Cutting a seven-site cluster with 12 bonds into fragments: lower bounds in the Hubbard model

The seven sites have one orbital each, and the 12 bonds are 1–2–3–4–5–6, 1–6, 2–5, 2–6, 3–5, 3–6, 3–7 and 5–7. The Hamiltonian is H = −t Σ hᵢⱼ + U Σ nᵢ↑nᵢ↓, where hᵢⱼ = Σσ (c†ᵢσ cⱼσ + h.c.) hops along a bond. Here t = 1 and U = 3, so energies are in units of t.

We bound E₀, the lowest energy of this finite lattice model with five electrons, using interacting pieces of at most six sites.

Bounds are rounded outwards (lower ones down, upper ones up), unless marked “about”. Gaps and percentages come from the printed numbers.

From above, the best determinant found gives −7.886 and a Lanczos vector of spin 1/2 over 735 determinants gives E₀ ≤ −8.336, with a hopping energy of −9.59. For a lower bound, put xᵢ = nᵢ − 1 and qᵢ = xᵢ²/2. Since Σxᵢ = −2, the on-site terms equal 3Σqᵢ − 3, and any multiple μ(Σxᵢ + 2) can be subtracted. If H is cut into pieces, E₀ is at least the sum of their lowest eigenvalues, each taken over all electron numbers N and spins S (Anderson's bound).

Start with the stars (a site and its neighbours). A piece that lies inside a larger one is dropped. Each term is shared equally among those of the two pieces that contain it. Here μ = −1.2, which leaves a constant of −0.6.

piece | how many | N, S | energy ≥
−(h₁₂ + h₁₆) − 0.5(h₂₃ + h₂₅ + h₂₆ + h₃₅ + h₃₆ + h₅₆) + 3q₁ + 1.5(q₂ + q₃ + q₅ + q₆) + 1.2x₁ + 0.6(x₂ + x₃ + x₅ + x₆) | 1 | 3, 1/2 | −3.599
−0.5(h₂₃ + h₂₅ + h₂₆ + h₃₅ + h₃₆ + h₅₆) − (h₃₄ + h₃₇ + h₄₅ + h₅₇) + 1.5(q₂ + q₃ + q₅ + q₆) + 3(q₄ + q₇) + 0.6(x₂ + x₃ + x₅ + x₆) + 1.2(x₄ + x₇) | 1 | 4, 0 | −4.595

So E₀ ≥ −0.6 − 3.599 − 4.595 = −8.794. The pieces' ground states disagree: ⟨h₂₆⟩ is 1.12 in {1, 2, 3, 5, 6} but 1.51 in {2, 3, 4, 5, 6, 7} (the symmetry-averaged trial state has 1.20), and ⟨q₂⟩ is 0.140 in {2, 3, 4, 5, 6, 7} but 0.269 in {1, 2, 3, 5, 6} (the trial state has 0.243). Moving a little of a term to the piece where it contributes the higher energy raises the sum.

The next table tunes the shares, then adds a free-electron piece that spans the whole graph (its minimum is −Σ|one-electron levels|), and then lets overlapping pieces trade terms Sᵢ·Sⱼ, xᵢxⱼ and longer hops that cancel in the sum. Each entry has its own tuned μ.

pieces | how many | sites in each | equal | tuned | free piece | trades | gap/hopping energy | seconds
bonds | 12 | 2 | −16.651 | −16.257 | −9.598 | −9.598 | 13% | 0.5
stars | 2 | 5–6 | −8.675 | −8.439 | −8.439 | −8.413 | 0.80% | 4.0
connected triples | 21 | 3 | −14.408 | −13.651 | −9.486 | −9.329 | 10% | 1.5
triangles | 7 | 3 | −14.019 | −13.654 | −9.486 | −9.486 | 12% | 0.8
connected sets of four | 26 | 4 | −12.136 | −9.977 | −9.193 | −8.972 | 6.6% | 3.9
fused triangles (joined in pairs where they share a bond) | 8 | 4 | −10.547 | −9.977 | −9.193 | −9.043 | 7.4% | 1.3

For the stars, the three steps remove 70%, 0% and 8% of the equal shares' gap. Without the free piece, the tuned bonds, connected triples and triangles do worse than simply dropping U, which gives about −10.11.

Here is a whole certificate on the stars, with the shares from the column “trades” rounded. Here μ = −0.83, which leaves a constant of −1.34. One piece is left with no terms. A piece's slack is its mean in the trial state less its bound.

piece | copies | N, S | energy ≥ | slack
−(h₁₂ + h₁₆) − 0.46(h₂₃ + h₂₅ + h₃₆ + h₅₆) − 0.26h₂₆ − 0.69h₃₅ + 3q₁ + 2.41(q₂ + q₆) + 0.41(q₃ + q₅) + 0.83x₁ + 0.5(x₂ + x₆) + 0.29(x₃ + x₅) − 0.03(x₂x₃ + x₂x₅ + x₃x₆ + x₅x₆) + 0.72x₂x₆ − 0.66x₃x₅ − 0.16S₂·S₆ + 0.12S₃·S₅ | 1 | 2, 0 | −3.098 | 0.040
−0.54(h₂₃ + h₂₅ + h₃₆ + h₅₆) − 0.74h₂₆ − (h₃₄ + h₃₇ + h₄₅ + h₅₇) − 0.31h₃₅ + 0.59(q₂ + q₆) + 2.59(q₃ + q₅) + 3(q₄ + q₇) + 0.33(x₂ + x₆) + 0.54(x₃ + x₅) + 0.83(x₄ + x₇) + 0.03(x₂x₃ + x₂x₅ + x₃x₆ + x₅x₆) − 0.72x₂x₆ + 0.66x₃x₅ + 0.16S₂·S₆ − 0.12S₃·S₅ | 1 | 5, 1/2 | −3.990 | 0.052

So E₀ ≥ −1.34 − 3.098 − 3.990 = −8.428. The slacks add up to 0.092, which is this certificate's gap, and 57% of that lies in the piece on {2, 3, 4, 5, 6, 7}. The best entry in the table of all the cuts gives −8.413 ≤ E₀ ≤ −8.336.